The fourth electron miniband of a CdZnSe/ZnSe superlattice with ten layers in 31.8 nm

At zero in-plane momentum, an electron's envelope u(z) has H = −(d/dz) p (d/dz) + V, with p = (38.1/m) meV nm² for a relative mass m. These model layers repeat without end:

layer | material | d (nm) | V (meV) | m
1 | ZnSe | 0.8 | 250 | 0.16
2 | Cd0.3Zn0.7Se | 6 | 0 | 0.14
3 | ZnSe | 1 | 250 | 0.16
4 | Cd0.3Zn0.7Se | 5 | 0 | 0.14
5 | ZnSe | 1 | 250 | 0.16
6 | Cd0.3Zn0.7Se | 6 | 0 | 0.14
7 | ZnSe | 2 | 250 | 0.16
8 | Cd0.3Zn0.7Se | 5 | 0 | 0.14
9 | ZnSe | 1.5 | 250 | 0.16
10 | Cd0.3Zn0.7Se | 3.5 | 0 | 0.14

Enclose miniband 4 for all Bloch vectors, in meV.

All bounds are rounded outwards (lower ones down, upper ones up). Widths, gaps and percentages come from the printed bounds.

A free (Neumann) cut lets u jump, so it can only lower the levels. A hard (Dirichlet) one forces u = 0, and can only raise them. Neither leaves any dependence on the Bloch vector. Cutting all ten interfaces leaves boxes with levels V + p(jπ/d)², from j = 0 if free and j = 1 if hard. Here p ≈ 238.125, 272.14, 238.125, 272.14, 238.125, 272.14, 238.125, 272.14, 238.125, 272.14 and pπ²/d² ≈ 3672, 74.61, 2350, 107.4, 2350, 74.61, 587.5, 107.4, 1045, 219.3. Rounded outwards, the free levels start 0, 0, 0, 0, 0 and the hard ones 75, 75, 108, 108, 220.

Cutting through the middles of layers 1, 3, 5, 7 and 9 leaves five wells.

between layers | lowest free levels ≥ | lowest hard levels ≤
1 and 3 | 23.1, 109.9 | 55.5, 222.2
3 and 5 | 30.7, 144.5 | 73.4, 294.1
5 and 7 | 28.8, 121.5 | 49.3, 196.8
7 and 9 | 40.0, 158.4 | 62.1, 247.9
9 and 1 | 47.3 | 124.2

Sorted, these put miniband 4 in [40.0, 73.4] and miniband 5 above 47.3, which doesn't separate them.

Each level is certified by a count. A layer's solution with end values u and w gives ⟨H − E⟩ = a(u² + w²) − 2buw, where q = √(|E − V|/p), a = pq cot qd and b = pq/sin qd (hyperbolic if E < V). Adding these forms gives an exact Schur complement, a cyclic matrix in which neighbouring interfaces couple by −b (the last by +b if u is antiperiodic). So the levels below E number Σ ⌊qd/π⌋, over layers with E > V, plus that matrix's negative pivots (Wittrick–Williams).

By Floquet theory the bottom of miniband 4 is the fourth antiperiodic level. At E = 53.9, with p and q unrounded in the later columns:

layer | E − V | q | qd | a | b
1 | −196.1 | 0.9075 | 0.726 | 348.20 | 273.03
2 | 53.9 | 0.4450 | 2.670 | −237.62 | 266.71
3 | −196.1 | 0.9075 | 0.907 | 300.16 | 208.33
4 | 53.9 | 0.4450 | 2.225 | −92.91 | 152.65
5 | −196.1 | 0.9075 | 0.907 | 300.16 | 208.33
6 | 53.9 | 0.4450 | 2.670 | −237.62 | 266.71
7 | −196.1 | 0.9075 | 1.815 | 227.87 | 72.30
8 | 53.9 | 0.4450 | 2.225 | −92.91 | 152.65
9 | −196.1 | 0.9075 | 1.361 | 246.49 | 118.58
10 | 53.9 | 0.4450 | 1.558 | 1.59 | 121.12

From the interface before layer 1, the diagonal is 349.79, 110.58, 62.54, 207.25, 207.25, 62.54, −9.75, 134.96, 153.58, 248.08 and the corner entry 121.12. These rounded entries have pivots 350, −103, 756, 150, 51.8, −776, 81.9, 71.2, −174, 1.4, of the same signs as the exact ones, so the count is 0 + 3 = 3 and the bottom is above 53.9.

The top of miniband 4 is the fourth periodic level. At E = 56.3:

layer | E − V | q | qd | a | b
1 | −193.7 | 0.9019 | 0.722 | 347.60 | 273.32
2 | 56.3 | 0.4548 | 2.729 | −282.80 | 308.71
3 | −193.7 | 0.9019 | 0.902 | 299.44 | 208.66
4 | 56.3 | 0.4548 | 2.274 | −104.98 | 162.30
5 | −193.7 | 0.9019 | 0.902 | 299.44 | 208.66
6 | 56.3 | 0.4548 | 2.729 | −282.80 | 308.71
7 | −193.7 | 0.9019 | 1.804 | 226.74 | 72.70
8 | 56.3 | 0.4548 | 2.274 | −104.98 | 162.30
9 | −193.7 | 0.9019 | 1.353 | 245.52 | 118.98
10 | 56.3 | 0.4548 | 1.592 | −2.62 | 123.81

From the interface before layer 1, the diagonal is 344.98, 64.80, 16.64, 194.46, 194.46, 16.64, −56.06, 121.76, 140.54, 242.90 and the corner entry −123.81. These rounded entries have pivots 345, −152, 645, 127, −13.1, 3346, −84.5, 184, −2.4, 586, of the same signs as the exact ones, so the count is 0 + 4 = 4 and the top is below 56.3.

Bisecting on the same count gives the levels for each choice of cut:

cut at | bottom ≥ | top ≤ | excess over the last row's width | time
every interface | 0 | 108 | 4515% | –
every barrier | 40.0 | 73.4 | 1327% | 0.98 s
middle of layer 1 only | 53.89 | 59.74 | 150% | 0.2 s on average
middle of layer 2 only | 49.0 | 71.0 | 840% | –
middle of layer 3 only | 49.7 | 62.6 | 451% | –
middle of layer 4 only | 52.8 | 78.6 | 1003% | –
middle of layer 5 only | 49.0 | 59.6 | 353% | –
middle of layer 6 only | 49.9 | 80.0 | 1186% | –
middle of layer 7 only | 53.45 | 56.25 | 20% | –
middle of layer 8 only | 49.8 | 77.2 | 1071% | –
middle of layer 9 only | 53.46 | 58.44 | 113% | –
middle of layer 10 only | 53.28 | 56.64 | 44% | –
no cut | 53.90 | 56.24 | – | 0.1 s

The free cut in layer 5 loses about 4.9 at the bottom. Adding γu² just after it and subtracting γu² just before it changes nothing in the uncut crystal, but makes the bound 52.15 at γ = −220, 53.90 at γ = −430 and 51.99 at γ = −860 meV nm. These γ are chosen from the uncut crystal's edge state, as about half, once and twice its p(du/dz)/u ≈ −430 there.

With no cut, the bottom is also at most 53.91 and the top at least 56.23, so the width lies in [2.32, 2.34]. Miniband 3 ends in [49.01, 49.02], so the gap below lies in [4.88, 4.90]. Miniband 5 starts in [80.03, 80.04], so the gap above lies in [23.79, 23.81].